Critical couplings of the well (1 + r)²e^(−r), from Birman–Schwinger traces

In the continuum in three dimensions, H = −∇² − g v(r) (ħ = 1, mass ½), with v(r) = (1 + r)²e^(−r). Bound states with ℓ = 0 appear at couplings g₁ < g₂ < …. Bound the first two from the sums Tₙ = Σⱼ gⱼ⁻ⁿ, then repeat for v multiplied by e^(−r) and for v multiplied by r.

Bounds are rounded outwards (lower ones down, upper ones up). Percentages come from the printed numbers.

At zero energy the reduced radial function obeys f″ = −g v f. Starting from f(∞) = 1, it is regular when the Jost function D(g) = f(0) vanishes. In f = Σ(−g)ⁿfₙ, with f₀ = 1, each fₙ₊₁ is v fₙ integrated twice from infinity. With D = Σ(−g)ⁿdₙ:

v f₀ = (1 + 2r + r²)e^(−r)
f₁ = (11 + 6r + r²)e^(−r)
d₁ = 11
v f₁ = (11 + 28r + 24r² + 8r³ + r⁴)e^(−2r)
f₂ = (213/8 + 31r + 57r²/4 + 3r³ + r⁴/4)e^(−2r)
d₂ = 213/8 = 26.625
v f₂ = (213/8 + 337r/4 + 823r²/8 + 125r³/2 + 41r⁴/2 + 7r⁵/2 + r⁶/4)e^(−3r)
f₃ = (161611/5832 + 48565r/972 + 8317r²/216 + 2609r³/162 + 104r⁴/27 + r⁵/2 + r⁶/36)e^(−3r)
d₃ = 161611/5832 ≈ 27.71108
d₄ ≈ 15.99579, d₅ ≈ 5.865100

Decimals are shown rounded, and later steps use unrounded values. D is the determinant Π(1 − g/gⱼ) of a positive kernel, so T₁ = d₁, T₂ = d₁T₁ − 2d₂, and so on by Newton's identities:

T₂ = 121 − 213/4 = 271/4 = 67.75
T₃ = 2981/4 − 2343/8 + 161611/1944 = 260257/486 ≈ 535.5082
T₄ = 2862827/486 − 57723/32 + 1777721/5832 − 382105289/5971968 ≈ 4327.585
T₅ ≈ 35076.33

Positivity means Tₙ^(−1/n) < g₁ < Tₙ₋₁/Tₙ. By Bonferroni's inequalities, the first zero of D cut off at order n is a lower bound for odd n and an upper one for even n. A validated node count gives 0.123312017 < g₁ < 0.123312018, and brackets give each printed bound's relative error, from the middle of that interval.

n | Tₙ^(−1/n) | Tₙ₋₁/Tₙ | zero at order n
1 | 0.090 (27%) | none | 0.090 (27%)
2 | 0.1214 (1.6%) | 0.163 (32%) | 0.136 (10%)
3 | 0.12314 (0.14%) | 0.1266 (2.7%) | 0.12269 (0.50%)
4 | 0.123293 (0.015%) | 0.12375 (0.36%) | 0.123342 (0.024%)
5 | 0.1233096 (0.0020%) | 0.123377 (0.053%) | 0.12331110 (0.00074%)

Four traces also define a 2×2 Ritz problem, (T₁ − gT₂)(T₃ − gT₄) = (T₂ − gT₃)², or g² − 1.762338g + 0.2024215 = 0. Its roots G₁ ≈ 0.1235165 and G₂ ≈ 1.6388 give g₁ ≤ 0.12352, 2.1 times closer than T₃/T₄, and g₂ ≤ 1.639. Taking G₂⁻⁴ ≈ 0.139 out of T₄ raises that trace's bound from 0.1232930 to g₁ ≥ 0.1232940, which removes 5.3% of its error. Taking G₁⁻² ≈ 65.547 out of T₂ gives g₂ ≥ 0.673, which is 15% below the node count's g₂ ≈ 0.78787.

For v multiplied by e^(−r):
v f₀ = (1 + 2r + r²)e^(−2r)
f₁ = (9/8 + r + r²/4)e^(−2r)
d₁ = 9/8 = 1.125
v f₁ = (9/8 + 13r/4 + 27r²/8 + 3r³/2 + r⁴/4)e^(−4r)
f₂ = (601/2048 + 139r/256 + 99r²/256 + r³/8 + r⁴/64)e^(−4r)
d₂ = 601/2048 ≈ 0.2934570
v f₂ = (601/2048 + 1157r/1024 + 3617r²/2048 + 369r³/256 + 167r⁴/256 + 5r⁵/32 + r⁶/64)e^(−6r)
f₃ = (398513/11943936 + 46987r/497664 + 8305r²/73728 + 6005r³/82944 + 731r⁴/27648 + r⁵/192 + r⁶/2304)e^(−6r)
d₃ = 398513/11943936 ≈ 0.03336530
d₄ ≈ 0.002116402
T₂ = 81/64 − 601/1024 = 695/1024 ≈ 0.6787109
T₃ = 6255/8192 − 5409/16384 + 398513/3981312 = 265507/497664 ≈ 0.5335065
T₄ ≈ 0.60019486 − 0.19917250 + 0.03753596 − 0.00846561 ≈ 0.4300927
Then g² − 16.72632g + 19.17003 = 0, so 1.23484 ≤ g₁ ≤ 1.2377 and, from T₂, 6.21 ≤ g₂ ≤ 15.49.

For v multiplied by r:
v f₀ = (r + 2r² + r³)e^(−r)
f₁ = (38 + 27r + 8r² + r³)e^(−r)
d₁ = 38
v f₁ = (38r + 103r² + 100r³ + 44r⁴ + 10r⁵ + r⁶)e^(−2r)
f₂ = (4505/16 + 433r + 2423r²/8 + 243r³/2 + 233r⁴/8 + 4r⁵ + r⁶/4)e^(−2r)
d₂ = 4505/16 = 281.5625
v f₂ = (4505r/16 + 7969r²/8 + 23207r³/16 + 4641r⁴/4 + 575r⁵ + 735r⁶/4 + 299r⁷/8 + 9r⁸/2 + r⁹/4)e^(−3r)
f₃ = (15198319/17496 + 24311375r/11664 + 569566r²/243 + 6252877r³/3888 + 238939r⁴/324 + 25247r⁵/108 + 2765r⁶/54 + 539r⁷/72 + 2r⁸/3 + r⁹/36)e^(−3r)
d₃ = 15198319/17496 ≈ 868.6739
d₄ ≈ 1463.905
T₂ = 1444 − 4505/8 = 7047/8 = 880.875
T₃ = 133893/4 − 85595/8 + 15198319/5832 = 74007779/2916 ≈ 25379.90
T₄ ≈ 964436.1 − 248021.4 + 33009.61 − 5855.621 ≈ 743568.7
Then g² − 0.5435993g + 0.01736977 = 0, so 0.0340542 ≤ g₁ ≤ 0.034092 and, from T₂, 0.221 ≤ g₂ ≤ 0.510.

In these two cases node counts give g₁ ≈ 1.23509 and 0.0340569, and g₂ ≈ 7.3209 and 0.25453, so g₂/g₁ goes from 6.39 to 5.93 and 7.47. Bargmann's 1/T₁ now falls short of g₁ by 28% and 23%, and T₂^(−1/2) by 1.7% and 1.1%.